H₄³⁺ as a tall trigonal pyramid: a two-sided bound from Temple's inequality, with the next level bounded by Sturmians

An electron moves around these fixed nuclei, with positions (x, y, z) in bohr:
  1: charge 1 at (0, 0, 1.5)
  2: charge 1 at (0.92, 0, −0.5)
  3: charge 1 at (−0.46, 0.8, −0.5)
  4: charge 1 at (−0.46, −0.8, −0.5)
E is the ground-state energy. In atomic units, without the constant repulsion between the nuclei, H = −∇²/2 + V, where V is the sum over the nuclei of −(charge)/(distance from the nucleus). Write Δ for ∇².
A variational calculation with many Gaussians gives E ≈ −2.4783 (computed). It guides the search, but the proof does not rely on it. The task is to bound E from both sides, without a basis set. Proved bounds are rounded outwards at each step, and the window comes from the printed bounds.

Let E₁ be the next level among states that are even in y, as the lowest one is. On these states (H − E)(H − E₁) ≥ 0, as no level lies between. For a trial state with mean ⟨H⟩ < E₁ and variance σ² = ⟨H²⟩ − ⟨H⟩², that gives
  ⟨H⟩ − σ²/(E₁ − ⟨H⟩) ≤ E ≤ ⟨H⟩ (Temple's inequality).
E₁ may be replaced by a proved lower bound that is still above ⟨H⟩, but not by a variational estimate, which is too high. So first bound E₁ from below.

Let T = (k² − ∇²)/2. By the Birman–Schwinger principle, H has as many levels below −k²/2 as −kT⁻¹V has eigenvalues above k. For one nucleus of charge Z, that operator's eigenvalues are Z/n, and its eigenfunctions are the Sturmians of shell n, which are hydrogen-like orbitals that all have the exponent k. Keep the shells n ≤ N on each nucleus, and raise its other eigenvalues to Z/(N + 1). In the inner product ⟨f|T|g⟩, that gives
  −kT⁻¹V ≤ C + F,
where the number C is the sum of Z/(N + 1) over the nuclei, and F is the sum of Z(1/n − 1/(N + 1)) times the projection on each shell that is kept. F has finite rank, so its eigenvalues are those of a small matrix of the Sturmians' overlaps. These are polynomials times exponentials, such as (1 + kR) exp(−kR) for two 1s Sturmians a distance R apart. If C plus F's second largest eigenvalue on these states is at most k, then E₁ ≥ −k²/2. Each step tries one more shell on each group of nuclei, up to N = 3, and keeps the best if it gains enough. Here are the smallest such k, rounded up, as shells are added, where N is listed for the groups of nuclei {1} and {2, 3, 4}:
  N | size of the matrix | C | k | F's two largest eigenvalues | −k²/2, rounded down
  1, 1 | 3 | 2.000 | 2.5 | 0.598, 0.495 | −3.13
  2, 1 | 6 | 1.833 | 2.44 | 0.679, 0.597 | −2.98
  1, 2 | 10 | 1.500 | 2.12 | 0.985, 0.619 | −2.25 (kept)
  2, 2 | 13 | 1.333 | 2.01 | 1.072, 0.670 | −2.03 (kept)
  1, 3 | 25 | 1.250 | 2.03 | 1.247, 0.780 | −2.07
  3, 2 | 19 | 1.250 | 2 | 1.135, 0.746 | −2.00
  2, 3 | 28 | 1.083 | 1.89 | 1.367, 0.798 | −1.79 (kept)
  3, 3 | 34 | 1.000 | 1.87 | 1.443, 0.869 | −1.75 (kept)
At k = 1.87, the condition was verified in interval arithmetic, which proves E₁ ≥ −1.75.

Terms that are alike share a coefficient, and are written as sums:
  Σ is over all the nuclei
  Σ_A is over nucleus 1
  Σ_B is over nuclei 2, 3 and 4
  Σ_K is over the pairs (2, 3), (2, 4) and (3, 4), 1.6 apart
  Σ_L is over the pairs (1, 2), (1, 3) and (1, 4), 2.2 apart
  Σ_U is over the triples (1, 2, 3), (1, 2, 4) and (1, 3, 4)
Inside a sum, a, b and d are the electron's distances from the first, second and third nucleus. So |∇a| = 1 and Δa = 2/a, and c = ∇a·∇b is the cosine of the angle between the directions to the two nuclei. Also r² = x² + y² + z².

Now take ψ = P, with P a combination of Slater-like functions, so that Hψ = VP − ΔP/2. The variance is the mean square of Hψ/ψ − ⟨H⟩, the deviation of the local energy. The tables of regions show where that is large, but do not steer the search. Each round scans a fixed list of functions, with exponents and constants sized from the variational calculation, skipping any that are nearly combinations of those in use. Of the candidates that do not raise ⟨H⟩ too far, it keeps the one that gives the least σ². The others shown are sampled afterwards, favouring a low σ² or ⟨H⟩ but leaving out near-ties with the one kept. These rounds are only computed, and the last state is then treated rigorously.

Using the computed E, draw an exponent at random near 0.9√(−2E), and round it. Start with equal orbitals on all the nuclei, P = Σ(exp(−2.1a)).
Then ⟨H⟩ ≈ −2.18 and σ² ≈ 3.3. Temple's correction is about 3.3/0.43 ≈ 7.7.

Round 1. The variance comes from these regions:
  region | probability | share of σ² | mean deviation there
  within 0.5 of nucleus 1 | 6% | 26% | 2.3
  within 0.5 of nucleus 2, 3 or 4 | 22% | 60% | 1.4
  in between | 71% | 14% | −0.6
  over 2 from every nucleus | 1% | under 0.5% | −0.5
Some of the candidates have these Laplacians:
  f = Σ_L(ab exp(−1.05a − 1.05b)), Δf = Σ_L((2a/b + 2b/a − 2.1a(2 + c) − 2.1b(2 + c) + 2c + 2.205ab(1 + c)) exp(−1.05a − 1.05b)).
  f = exp(−2.1√(3 + r²)), Δf = (4.41r²/(3 + r²) + 2.1r²/((3 + r²)√(3 + r²)) − 6.3/√(3 + r²)) exp(−2.1√(3 + r²)).
  f = Σ_B(exp(−6a)), Δf = Σ_B((36 − 12/a) exp(−6a)).
  f = Σ_K((a² − b²) exp(−3a) + (b² − a²) exp(−3b)), Δf = Σ_K((−18a + 6b²/a + 9a² − 9b² + 12bc) exp(−3a) + (6a²/b − 18b − 9a² + 12ac + 9b²) exp(−3b)).
With the coefficients that minimize σ² for each of the 90 candidates, the results include:
  function | its coefficient | ⟨H⟩ | σ²
  Σ_U(exp(−0.7a − 0.7b − 0.7d)) | 12 | −2.419 | 0.0893
  Σ_L(ab exp(−1.05a − 1.05b)) | 1.7 | −2.308 | 0.253
  exp(−2.1√(3 + r²)) | 59 | −2.450 | 0.0718
  Σ_B(exp(−6a)) | −0.27 | −2.237 | 1.68
  Σ_K((a² − b²) exp(−3a) + (b² − a²) exp(−3b)) | 0.096 | −2.274 | 1.56
Keep exp(−2.1√(3 + r²)). Rounded, P = Σ(exp(−2.1a)) + 60 exp(−2.1√(3 + r²)).
Then ⟨H⟩ ≈ −2.45 and σ² ≈ 0.072. Temple's correction is about 0.072/0.70 ≈ 0.10.

Round 2. The variance comes from these regions:
  region | probability | share of σ² | mean deviation there
  within 0.5 of nucleus 1 | 2% | 23% | 0.3
  within 0.5 of nucleus 2, 3 or 4 | 12% | 30% | −0.36
  in between | 85% | 47% | 0.04
  over 2 from every nucleus | 1% | under 0.5% | 0.10
Some of the candidates have these Laplacians:
  f = Σ_L(exp(−0.42a − 1.68b)), Δf = Σ_L((−0.84/a − 3.36/b + 0.1764(17 + 8c)) exp(−0.42a − 1.68b)).
  f = Σ_K(exp(−1.05a − 1.05b)/(a + b)), Δf = Σ_K((−2.1/(a(a + b)) − 2.1/(b(a + b)) + 2.205(1 + c)/(a + b) − 2/(a(a + b)²) − 2/(b(a + b)²) + 4.2(1 + c)/(a + b)² + 4(1 + c)/(a + b)³) exp(−1.05a − 1.05b)).
  f = Σ_K(exp(−1.05a − 1.05b)), Δf = Σ_K((−2.1/a − 2.1/b + 2.205(1 + c)) exp(−1.05a − 1.05b)).
  f = Σ_L((b − a) exp(−2.1b)), Δf = Σ_L((−2/a + 2/b − 4.2(b − a)/b + 4.2(c − 1) + 4.41(b − a)) exp(−2.1b)).
  f = Σ_L(b exp(−2.1a)), Δf = Σ_L((2/b − 4.2b/a + 4.41b − 4.2c) exp(−2.1a)).
  f = Σ_B(exp(−2.1a)/(1 + a)), Δf = Σ_B((−4.2/(a(1 + a)) + 4.41/(1 + a) − 2/(a(1 + a)²) + 4.2/(1 + a)² + 2/(1 + a)³) exp(−2.1a)).
With the coefficients that minimize σ² for each of the 89 candidates, the results include:
  function | its coefficient | ⟨H⟩ | σ²
  Σ_L(exp(−0.42a − 1.68b)) | 2.4 | −2.4558 | 0.0526
  Σ_K(exp(−1.05a − 1.05b)/(a + b)) | 2.4 | −2.4641 | 0.0422
  Σ_K(exp(−1.05a − 1.05b)) | 4.0 | −2.4756 | 0.0161
  Σ_L((b − a) exp(−2.1b)) | −0.11 | −2.4537 | 0.0671
  Σ_L(b exp(−2.1a)) | −0.060 | −2.4569 | 0.0581
  Σ_B(exp(−2.1a)/(1 + a)) | 0.074 | −2.4504 | 0.0709
Keep Σ_K(exp(−1.05a − 1.05b)). Rounded, P = Σ(exp(−2.1a)) + 55 exp(−2.1√(3 + r²)) + 4 Σ_K(exp(−1.05a − 1.05b)).
Then ⟨H⟩ ≈ −2.476 and σ² ≈ 0.016. Temple's correction is about 0.016/0.73 ≈ 0.022.

Round 3. The variance comes from these regions:
  region | probability | share of σ² | mean deviation there
  within 0.5 of nucleus 1 | 1% | 30% | within ±0.05
  within 0.5 of nucleus 2, 3 or 4 | 15% | 21% | −0.09
  in between | 83% | 49% | 0.02
  over 2 from every nucleus | 1% | under 0.5% | 0.019
Some of the candidates have these Laplacians:
  f = exp(−3√(1 + r²)), Δf = (9r²/(1 + r²) + 3r²/((1 + r²)√(1 + r²)) − 9/√(1 + r²)) exp(−3√(1 + r²)).
  f = Σ_A(a exp(−6a)), Δf = Σ_A((2/a − 24 + 36a) exp(−6a)).
  f = Σ_L((a + b) exp(−1.05a − 1.05b)), Δf = Σ_L((2/a − 2.1(a + b)/a + 2/b − 2.1(a + b)/b − 4.2(1 + c) + 2.205(1 + c)(a + b)) exp(−1.05a − 1.05b)).
  f = Σ_A(a exp(−2.1a)), Δf = Σ_A((2/a − 8.4 + 4.41a) exp(−2.1a)).
  f = Σ_A(a³ exp(−2.1a)), Δf = Σ_A((12a − 16.8a² + 4.41a³) exp(−2.1a)).
With the coefficients that minimize σ² for each of the 88 candidates, the results include:
  function | its coefficient | ⟨H⟩ | σ²
  exp(−3√(1 + r²)) | −6.6 | −2.4766 | 0.0121
  Σ_A(a exp(−6a)) | 0.52 | −2.4757 | 0.0145
  Σ_L((a + b) exp(−1.05a − 1.05b)) | 0.96 | −2.4747 | 0.0111
  Σ_U((a + b + d) exp(−0.7a − 0.7b − 0.7d)) | 1.2 | −2.4758 | 0.00901
  Σ_A(a exp(−2.1a)) | 0.51 | −2.4757 | 0.0111
  Σ_A(a³ exp(−2.1a)) | no gain (meaning under about 1%)
Keep Σ_U((a + b + d) exp(−0.7a − 0.7b − 0.7d)). Rounded, P = Σ(exp(−2.1a)) + 20 exp(−2.1√(3 + r²)) + 5 Σ_K(exp(−1.05a − 1.05b)) + 1.2 Σ_U((a + b + d) exp(−0.7a − 0.7b − 0.7d)).
Then ⟨H⟩ ≈ −2.476 and σ² ≈ 0.0092. Temple's correction is about 0.0092/0.73 ≈ 0.013.

Round 4. The variance comes from these regions:
  region | probability | share of σ² | mean deviation there
  within 0.5 of nucleus 1 | 1% | 20% | 0.05
  within 0.5 of nucleus 2, 3 or 4 | 15% | 28% | −0.06
  in between | 83% | 49% | 0.01
  over 2 from every nucleus | 1% | 3% | 0.14
Some of the candidates have these Laplacians:
  f = Σ_B(a² exp(−2.1a)), Δf = Σ_B((6 − 12.6a + 4.41a²) exp(−2.1a)).
  f = Σ_L(ab exp(−3a − 3b)), Δf = Σ_L((2a/b + 2b/a − 6a(2 + c) − 6b(2 + c) + 2c + 18ab(1 + c)) exp(−3a − 3b)).
  f = Σ_K(b exp(−2.1a) + a exp(−2.1b)), Δf = Σ_K((2/b − 4.2b/a + 4.41b − 4.2c) exp(−2.1a) + (2/a − 4.2a/b + 4.41a − 4.2c) exp(−2.1b)).
  f = Σ_L(b² exp(−2.1a)), Δf = Σ_L((6 − 4.2b²/a + 4.41b² − 8.4bc) exp(−2.1a)).
  f = Σ_B(a² exp(−6a)), Δf = Σ_B((6 − 36a + 36a²) exp(−6a)).
  f = z² exp(−2.1√(3 + r²))/(3 + r²), Δf = (2/(3 + r²) − 14.7z²/((3 + r²)√(3 + r²)) − 14z²/(3 + r²)² + 4.41r²z²/(3 + r²)² + 10.5r²z²/((3 + r²)²√(3 + r²)) + 8r²z²/(3 + r²)³) exp(−2.1√(3 + r²)).
With the coefficients that minimize σ² for each of the 87 candidates, the results include:
  function | its coefficient | ⟨H⟩ | σ²
  Σ_L((a + b) exp(−1.05a − 1.05b)) | −0.71 | −2.4763 | 0.00863
  Σ_B(a² exp(−2.1a)) | −0.28 | −2.4750 | 0.00774
  Σ_L(ab exp(−3a − 3b)) | 55 | −2.4763 | 0.00548
  Σ_K(b exp(−2.1a) + a exp(−2.1b)) | 0.14 | −2.4768 | 0.00631
  Σ_L(b² exp(−2.1a)) | −0.020 | −2.4766 | 0.00660
  Σ_B(a² exp(−6a)) | 1.4 | −2.4761 | 0.00823
  z² exp(−2.1√(3 + r²))/(3 + r²) | no gain
Keep Σ_L(ab exp(−3a − 3b)). Rounded, P = Σ(exp(−2.1a)) + 15 exp(−2.1√(3 + r²)) + 4.5 Σ_K(exp(−1.05a − 1.05b)) + 1.1 Σ_U((a + b + d) exp(−0.7a − 0.7b − 0.7d)) + 60 Σ_L(ab exp(−3a − 3b)).
Then ⟨H⟩ ≈ −2.4763 and σ² ≈ 0.0055. Temple's correction is about 0.0055/0.73 ≈ 0.0075.

Round 5. The variance comes from these regions:
  region | probability | share of σ² | mean deviation there
  within 0.5 of nucleus 1 | 1% | 15% | 0.12
  within 0.5 of nucleus 2, 3 or 4 | 15% | 31% | −0.04
  in between | 83% | 50% | within ±0.005
  over 2 from every nucleus | 1% | 4% | 0.13
Some of the candidates have these Laplacians:
  f = Σ_B(a exp(−6a)), Δf = Σ_B((2/a − 24 + 36a) exp(−6a)).
  f = Σ_K(exp(−1.5a − 1.5b)), Δf = Σ_K((−3/a − 3/b + 4.5 + 4.5c) exp(−1.5a − 1.5b)).
With the coefficients that minimize σ² for each of the 86 candidates, the results include:
  function | its coefficient | ⟨H⟩ | σ²
  Σ_K((a² − b²) exp(−3a) + (b² − a²) exp(−3b)) | −0.012 | −2.4765 | 0.00529
  Σ_B(a exp(−6a)) | 0.16 | −2.4763 | 0.00517
  Σ_L((a + b) exp(−1.05a − 1.05b)) | −1.2 | −2.4774 | 0.00426
  Σ_K(exp(−1.5a − 1.5b)) | −2.8 | −2.4775 | 0.00322
Keep Σ_K(exp(−1.5a − 1.5b)). Rounded, P = Σ(exp(−2.1a)) + 8 exp(−2.1√(3 + r²)) + 6 Σ_K(exp(−1.05a − 1.05b)) + 0.9 Σ_U((a + b + d) exp(−0.7a − 0.7b − 0.7d)) + 60 Σ_L(ab exp(−3a − 3b)) − 2.8 Σ_K(exp(−1.5a − 1.5b)).
Then ⟨H⟩ ≈ −2.4775 and σ² ≈ 0.0033. Temple's correction is about 0.0033/0.73 ≈ 0.0045.

Round 6. The variance comes from these regions:
  region | probability | share of σ² | mean deviation there
  within 0.5 of nucleus 1 | 1% | 42% | 0.19
  within 0.5 of nucleus 2, 3 or 4 | 15% | 17% | −0.03
  in between | 83% | 37% | 0.001
  over 2 from every nucleus | 1% | 4% | 0.10
Some of the candidates have these Laplacians:
  f = Σ_L(exp(−2.1a)/(3 + b)), Δf = Σ_L((−4.2/(a(3 + b)) + 4.41/(3 + b) − 2/(b(3 + b)²) + 4.2c/(3 + b)² + 2/(3 + b)³) exp(−2.1a)).
  f = z² exp(−2.1√(1 + r²))/(1 + r²), Δf = (2/(1 + r²) − 14.7z²/((1 + r²)√(1 + r²)) − 14z²/(1 + r²)² + 4.41r²z²/(1 + r²)² + 10.5r²z²/((1 + r²)²√(1 + r²)) + 8r²z²/(1 + r²)³) exp(−2.1√(1 + r²)).
With the coefficients that minimize σ² for each of the 84 candidates, the results include:
  function | its coefficient | ⟨H⟩ | σ²
  Σ_L(exp(−0.42a − 1.68b)) | 1.2 | −2.47793 | 0.00150
  Σ_L(exp(−2.1a)/(3 + b)) | −0.34 | −2.47773 | 0.00249
  Σ_K(exp(−2.1b)/(1 + a) + exp(−2.1a)/(1 + b)) | 0.39 | −2.47771 | 0.00247
  z² exp(−2.1√(1 + r²))/(1 + r²) | −1.7 | −2.47764 | 0.00285
  Σ_L(b² exp(−2.1a)) | −0.016 | −2.47775 | 0.00201
Keep Σ_L(exp(−0.42a − 1.68b)). Rounded, P = Σ(exp(−2.1a)) + 10 exp(−2.1√(3 + r²)) + 7.8 Σ_K(exp(−1.05a − 1.05b)) + Σ_U((a + b + d) exp(−0.7a − 0.7b − 0.7d)) + 60 Σ_L(ab exp(−3a − 3b)) − 4.2 Σ_K(exp(−1.5a − 1.5b)) + 1.2 Σ_L(exp(−0.42a − 1.68b)).
Then ⟨H⟩ ≈ −2.4780 and σ² ≈ 0.0015. Temple's correction is about 0.0015/0.73 ≈ 0.0021.

Round 7. The variance comes from these regions:
  region | probability | share of σ² | mean deviation there
  within 0.5 of nucleus 1 | 1% | 33% | −0.04
  within 0.5 of nucleus 2, 3 or 4 | 16% | 10% | −0.007
  in between | 82% | 50% | 0.001
  over 2 from every nucleus | 1% | 7% | 0.08
Some of the candidates have these Laplacians:
  f = Σ_L(a exp(−2.1b)), Δf = Σ_L((2/a − 4.2a/b + 4.41a − 4.2c) exp(−2.1b)).
  f = Σ_L(exp(−1.05a − 1.05b)), Δf = Σ_L((−2.1/a − 2.1/b + 2.205(1 + c)) exp(−1.05a − 1.05b)).
  f = r² exp(−2.1√(1 + r²)), Δf = (6 + 4.41r⁴/(1 + r²) + 2.1r⁴/((1 + r²)√(1 + r²)) − 14.7r²/√(1 + r²)) exp(−2.1√(1 + r²)).
  f = r² exp(−2.1√(3 + r²)), Δf = (6 + 4.41r⁴/(3 + r²) + 2.1r⁴/((3 + r²)√(3 + r²)) − 14.7r²/√(3 + r²)) exp(−2.1√(3 + r²)).
  f = Σ_L(exp(−1.05a − 2.1b)), Δf = Σ_L((−2.1/a − 4.2/b + 1.1025(5 + 4c)) exp(−1.05a − 2.1b)).
With the coefficients that minimize σ² for each of the 83 candidates, the results include:
  function | its coefficient | ⟨H⟩ | σ²
  Σ_L(a exp(−2.1b)) | −0.036 | −2.47797 | 0.00145
  Σ_L(exp(−1.05a − 1.05b)) | 2.0 | −2.47809 | 9.01×10⁻⁴
  r² exp(−2.1√(1 + r²)) | −2.7 | −2.47807 | 7.03×10⁻⁴
  r² exp(−2.1√(3 + r²)) | −2.9 | −2.47807 | 0.00106
  Σ_U(exp(−0.7a − 0.7b − 0.7d)) | 3.6 | −2.47809 | 8.51×10⁻⁴
  Σ_L(exp(−1.05a − 2.1b)) | no gain
  Σ_K(exp(−2.1b)/(3 + a) + exp(−2.1a)/(3 + b)) | −0.59 | −2.47800 | 0.00134
Keep r² exp(−2.1√(1 + r²)). Rounded, P = Σ(exp(−2.1a)) − 22 exp(−2.1√(3 + r²)) + 10 Σ_K(exp(−1.05a − 1.05b)) + 2.4 Σ_U((a + b + d) exp(−0.7a − 0.7b − 0.7d)) + 40 Σ_L(ab exp(−3a − 3b)) − 6.2 Σ_K(exp(−1.5a − 1.5b)) + 1.6 Σ_L(exp(−0.42a − 1.68b)) − 2.7r² exp(−2.1√(1 + r²)).
Then ⟨H⟩ ≈ −2.47808 and σ² ≈ 7.2×10⁻⁴. Temple's correction is about 7.2×10⁻⁴/0.73 ≈ 9.9×10⁻⁴.
One more round still finds a gain, but only seven rounds were planned, so stop here.

For the last state kept, integration with interval arithmetic on boxes, with separate bounds at the nuclei and far away, gives −2.478158 ≤ ⟨H⟩ ≤ −2.477993 and σ² ≤ 7.21×10⁻⁴. Temple's correction is at most 7.21×10⁻⁴/0.727 ≤ 9.92×10⁻⁴, which proves −2.479150 ≤ E ≤ −2.477993, a window of 0.0012.